The transverse-field Ising model on a 10-site fragment of the square lattice, at Γ = 2

With Pauli matrices on 10 sites, H = C − Γ Σ Xᵢ and C = Σ J ZᵢZⱼ over 11 bonds:
J = −1 on 1–2, 2–4, 3–4, 3–7, 4–5, 4–8, 6–7, 6–9, 7–8, 7–10, 9–10
Bound the lowest energy E₀.

Bounds are rounded outwards (lower ones down, upper ones up), and the values g(b) are rounded down before they are summed. Errors come from the printed bounds.

C is least, −11, in 2 configurations, such as all up. So −11 − 10×2 = −31 ≤ E₀ ≤ −20, the energy with every X = 1. Give each site half of its bonds' energy, of size at most ½Σ|J|. Xᵢ anticommutes with that, so E₀ ≥ −2×√(2² + 0.5²) − 6×√(2² + 1²) − 2×√(2² + 2²) ≥ −23.197.

No off-diagonal element is positive, so E₀ ≥ min Hψ/ψ over configurations, for any ψ > 0 (Barta). Take ψ = r^(C/2) with r = 0.793. If flipping site i raises C by 2bᵢ, then Hψ/ψ = Σ g(bᵢ) with g(b) = −b/2 − 2×0.793ᵇ, which is at least −2.791 at b = 4, −2.258 at 2, −2.086 at 1, −2 at 0, −2.023 at −1, −2.181 at −2, −3.058 at −4. The worst configuration at each value of C:
C | configurations | down spins of the worst | Hψ/ψ
−11 | 2 | {} | 2g(4) + 6g(2) + 2g(1) ≥ −23.302
−9 | 6 | {1} | 2g(4) + 5g(2) + g(1) + g(0) + g(−1) ≥ −22.981
−7 | 30 | {9} | 2g(4) + 3g(2) + 2g(1) + 2g(0) + g(−2) ≥ −22.709
−5 | 74 | {1,9} | 2g(4) + 2g(2) + g(1) + 3g(0) + g(−1) + g(−2) ≥ −22.388
−3 | 148 | {4} | g(4) + 3g(2) + g(1) + 3g(0) + g(−1) + g(−4) ≥ −22.732
−1 | 252 | {1,4} | g(4) + 3g(2) + 2g(0) + 2g(−1) + g(−2) + g(−4) ≥ −22.85
1 | 252 | {7,9} | g(4) + g(2) + 2g(1) + 2g(0) + 3g(−2) + g(−4) ≥ −22.822
3 | 148 | {1,7,9} | g(4) + g(1) + 3g(0) + g(−1) + 3g(−2) + g(−4) ≥ −22.501
5 | 74 | {4,7} | g(2) + g(1) + 3g(0) + g(−1) + 2g(−2) + 2g(−4) ≥ −22.845
7 | 30 | {1,4,7} | g(2) + 2g(0) + 2g(−1) + 3g(−2) + 2g(−4) ≥ −22.963
9 | 6 | {4,7,9} | g(1) + g(0) + g(−1) + 5g(−2) + 2g(−4) ≥ −23.13
11 | 2 | {1,4,7,9} | 2g(−1) + 6g(−2) + 2g(−4) ≥ −23.248
So Barta's bound is E₀ ≥ −23.302.

The eigenvector certifies −21.51413 ≤ E₀ ≤ −21.51412. It has mean X ≈ 0.91, and weight ≈ 0.041 on the 2 minima of C. Optimized Barta and Rayleigh bounds, with sizes counted after symmetry, and errors from that upper end relative to the 1.51412 that it gains below −20:
  log ψ ∝ C (1 parameter): −23.287 (117%) and −21.453 (4.0%)
  a weight per bond (7 parameters): −23.176 (110%) and −21.455 (3.9%)
  + ZᵢZⱼ at distance 2 (16 parameters): −21.896 (25%) and −21.5082 (0.39%)
  + all ZᵢZⱼ (30 parameters): −21.726 (14%) and −21.5127 (0.094%)
  + any function of each bᵢ (34 parameters): −21.606 (6.1%) and −21.51360 (0.034%)
Minimizing ⟨H⟩ subject only to ⟨O†O⟩ ≥ 0 needs no enumeration. It gives −21.627 (7.5%; 98 moments) with O spanned by 1 and single Paulis, −21.627 (7.5%; 160 moments) with bond ZZ too and −21.5189 (0.32%; 687 moments, 0.2 s) with all bond strings.

The two simple lower bounds at other fields, each retuned:
Γ | anticommutation ≥ | r | Barta ≥ | E₀ ≤
0.25 | −11.34 | 0.45 | −11.55 | −11.17
1 | −15.20 | 0.669 | −15.43 | −13.72
3 | −32.27 | 0.8514 | −32.31 | −30.95
10 | −100.73 | 0.9514 | −100.73 | −100.27